A two-dimensional exciton with Rashba coupling in both bands

In effective atomic units, H = ½p² + 1.5(σ_xp_y − σ_yp_x) + 0.4(τ_xp_y − τ_yp_x) − 1/r describes the relative motion at zero total momentum, with Pauli matrices σ and τ for the two carriers and no exchange. Enclose E, the lowest level with J_z = L_z + (σ_z + τ_z)/2 = 1, in the 2D continuum.

Bounds are rounded outwards (lower ones down, upper ones up), and each ε up to which W ≥ 0 is proved is rounded down. Gaps and percentages come from the printed numbers.

Without the attraction, H₀ has the lowest band ½p² − √((1.9p_y)² + (1.9p_x)²). Its minimum is at |p| = 1.9, where the energy is E₀ = −1.9²/2 = −1.805.

Absorbing the coupling into a matrix gauge field costs at most (3.61 + 3.61)/2, so the diamagnetic inequality gives E ≥ −2 − 3.61 = −5.61. Giving 0.255p² to the attraction puts its lowest level in this sector, n = 1/2, at −2/0.51. Then the band of H₀ − 0.255p² starts at −1.9²/0.98 = −361/98. Together, E ≥ −7.606. From above, the trial function e^(−λr) with n, m, spin = 1/2, 0, ↑↑ has ⟨H⟩ = 0.5λ² − 2λ, and λ = 2 gives E ≤ −2.

To prove E ≥ ε, show that H − ε has no negative eigenvalue. For a share t of the kinetic energy, write H − ε = [t(p² + λ²)/2 − 1/r] + W. The bracket is diagonal in the Sturmians, which are Coulomb functions with the common exponent λ and ⟨1/r⟩ = 1. Its entries are tλn − 1, with n = radial nodes + |m| + ½, so only the first few are negative. If W ≥ 0, then W ≥ WP(PWP)⁻¹PW for any projector P (Aronszajn), and with P on a few Sturmians that leaves a finite matrix. For one function φ, with w = ⟨s, Wφ⟩ on each Sturmian s, the determinant changes sign, so that one negative eigenvalue is lifted, if ⟨φ, Wφ⟩ + Σw²/(tλn − 1) < 0. Sturmians left out of a table have w = 0.

Take t = 0.41, λ = 3 and ε = −4.96. Then the band of H₀ − 0.205p² starts at −1.9²/1.18 = −361/118. That is at least ε + tλ²/2 = −3.115, so W ≥ 0. For the single Sturmian φ with n, m, spin = 1/2, 0, ↑↑,
  Wφ = [0.885/r + 0.46 + 1.5(σ_xp_y − σ_yp_x) + 0.4(τ_xp_y − τ_yp_x)]φ.
The table has each operator's element between s and φ at λ = 1. By scaling, w is their sum with the weights 0.46/3 ≈ 0.153333, 1.5 and 0.4, plus 0.885 for s = φ.
s (n, m, spin) | overlap | σ_xp_y − σ_yp_x | τ_xp_y − τ_yp_x | w | tλn − 1 | w²/(tλn − 1)
1/2, 0, ↑↑ | 1/2 | 0 | 0 | 0.96167 | −0.385 | −2.4021
3/2, 0, ↑↑ | −1/2 | 0 | 0 | −0.076667 | 0.845 | 0.00696
3/2, 1, ↑↓ | 0 | 0 | √2/2 | 0.28284 | 0.845 | 0.094673
3/2, 1, ↓↑ | 0 | √2/2 | 0 | 1.0607 | 0.845 | 1.3315
The last column and ⟨φ, Wφ⟩ = 0.96167 add up to −0.0073 < 0. That lifts the bracket's only negative entry, so E ≥ −4.96.

A mixture φ = Σ c·s does better, at t = 0.33, λ = 3 and ε = −4.25. Then the band of H₀ − 0.165p² starts at −1.9²/1.34 = −361/134. That covers ε + tλ²/2 = −2.765. With ⟨X⟩ for ⟨s, Xφ⟩ at λ = 3,
  w = ⟨s, Wφ⟩ = 2.01·n·c − 0.25⟨1⟩ + 1.5⟨σ_xp_y − σ_yp_x⟩ + 0.4⟨τ_xp_y − τ_yp_x⟩.
s (n, m, spin) | c | ⟨1⟩ | ⟨σ_xp_y − σ_yp_x⟩ | ⟨τ_xp_y − τ_yp_x⟩ | w | tλn − 1 | w²/(tλn − 1)
1/2, 0, ↑↑ | 20 | 3.3333 | −4.9497 | −2.1213 | 10.994 | −0.505 | −239.34
3/2, 0, ↑↑ | 0 | −3.0000 | 0 | 0 | 0.75000 | 0.485 | 1.16
3/2, 1, ↑↓ | −3 | −1.5000 | 3.4641 | 14.849 | 2.4658 | 0.485 | 12.536
3/2, 1, ↓↑ | −7 | −3.500000 | 14.84924 | 3.464102 | 3.4295 | 0.485 | 24.250
5/2, 0, ↑↑ | −1 | −0.83333 | 4.9497 | 2.1213 | 3.4564 | 1.475 | 8.0995
5/2, 1, ↑↓ | 0 | 0.86603 | 0 | 0 | −0.21651 | 1.475 | 0.0318
5/2, 1, ↓↑ | 0 | 2.0207 | 0 | 0 | −0.50518 | 1.475 | 0.173
5/2, 2, ↓↓ | 2 | 1.6667 | −5.1962 | −12.124 | −3.0106 | 1.475 | 6.1449
7/2, 0, ↑↑ | 0 | 0.50000 | 0 | 0 | −0.12500 | 2.465 | 0.00634
7/2, 1, ↑↓ | 0 | 0 | −1.4142 | −1.7321 | −2.8141 | 2.465 | 3.2126
7/2, 1, ↓↑ | 0 | 0 | −1.7321 | −1.4142 | −3.1638 | 2.465 | 4.0607
7/2, 2, ↓↓ | 0 | −0.74536 | 0 | 0 | 0.18634 | 2.465 | 0.0141
Here Σ cw = 179.0 and the last column sums to −179.7. Their total is negative, so E ≥ −4.25.

Now P takes all Sturmians with n ≤ N. The upper bound is Rayleigh–Ritz's in the same shells, with its own λ, and both are checked in interval arithmetic.
N | functions | λ | t | lower | upper | gap/binding | seconds, given λ
1/2 | 1 | 3 | 0.41 | −4.95 | −2.0 | 1.2 | 0.008
3/2 | 4 | 2.9 | 0.356 | −4.31 | −3.82 | 0.21 | 0.009
5/2 | 8 | 2.9 | 0.346 | −4.216 | −4.150 | 0.028 | 0.009
9/2 | 16 | 2.9 | 0.343 | −4.19538 | −4.1935 | 7.9e-4 | 0.01
13/2 | 24 | 2.9 | 0.343 | −4.194827 | −4.194780 | 2.0e-5 | 0.01
19/2 | 36 | 2.9 | 0.34 | −4.19481262 | −4.19481243 | 8.0e-8 | 0.009
The binding energy obeys 2.38981243 ≤ E₀ − E ≤ 2.38981262, and relative gaps use its lower end. The earlier lower bounds fall short of the best upper one by 59% (diamagnetic inequality), 143% (shared kinetic energy), 32% (one-function projection) and 2.3% (mixture).

Perturbation theory from −2 adds −2.41 (|m| = 1) at second order. Its total, −4.410, is below the best lower bound by 9.0% of the binding energy.

At N = 13/2 and λ = 2.9, a small t leaves more Sturmians with tλn < 1, and a large t makes W ≥ 0 fail sooner:
t | 1/(tλ) | W ≥ 0 is proved up to ε = | lower
0.03 | 11.5 | −1.987 | none found
0.09 | 3.83 | −2.362 | −4.19522
0.2 | 1.72 | −3.098 | −4.194897
0.343 | 1.01 | −4.190 | −4.194827
0.67 | 0.515 | −8.288 | −8.29

The best Ritz function's moments (uncertified), with the first trial's in brackets, are ⟨1/r⟩ ≈ 4.19 (4.00), ⟨r⟩ ≈ 0.465 (0.500), ⟨σ_xp_y − σ_yp_x⟩ ≈ −2.36 (0), ⟨τ_xp_y − τ_yp_x⟩ ≈ −1.66 (0), ⟨σ_z⟩ ≈ 0.392 (1.00) and ⟨σ·τ⟩ ≈ 0.882 (1.00). The weights of abs(m) = 0, 1 and 2 are 0.6265, 0.3238 and 0.0497.

Other levels, bounded the same way:
sector | level | lower | upper | level − E ≥ | ≤
J_z = 0, even mirror parity | 1 | −4.7775 | −4.7774 | −0.5827 | −0.5825
J_z = 0, odd mirror parity | 1 | −3.0501 | −3.0500 | 1.1447 | 1.1449
J_z = 2 | 1 | −2.5528 | −2.5527 | 1.6420 | 1.6422

The sector's lowest level of H + g(σ_xp_y − σ_yp_x) is concave in g, and its slope is the mean ⟨σ_xp_y − σ_yp_x⟩. So the chords between lower bounds at ±g and E ≤ −4.19481243 enclose that mean.
g | lower at g | lower at −g | mean ≥ | ≤
0.4 | −5.22119507 | −3.33934170 | −2.57 | −2.13
0.04 | −4.28997709 | −4.10134773 | −2.380 | −2.336
0.005 | −4.20661550 | −4.18303630 | −2.3607 | −2.3552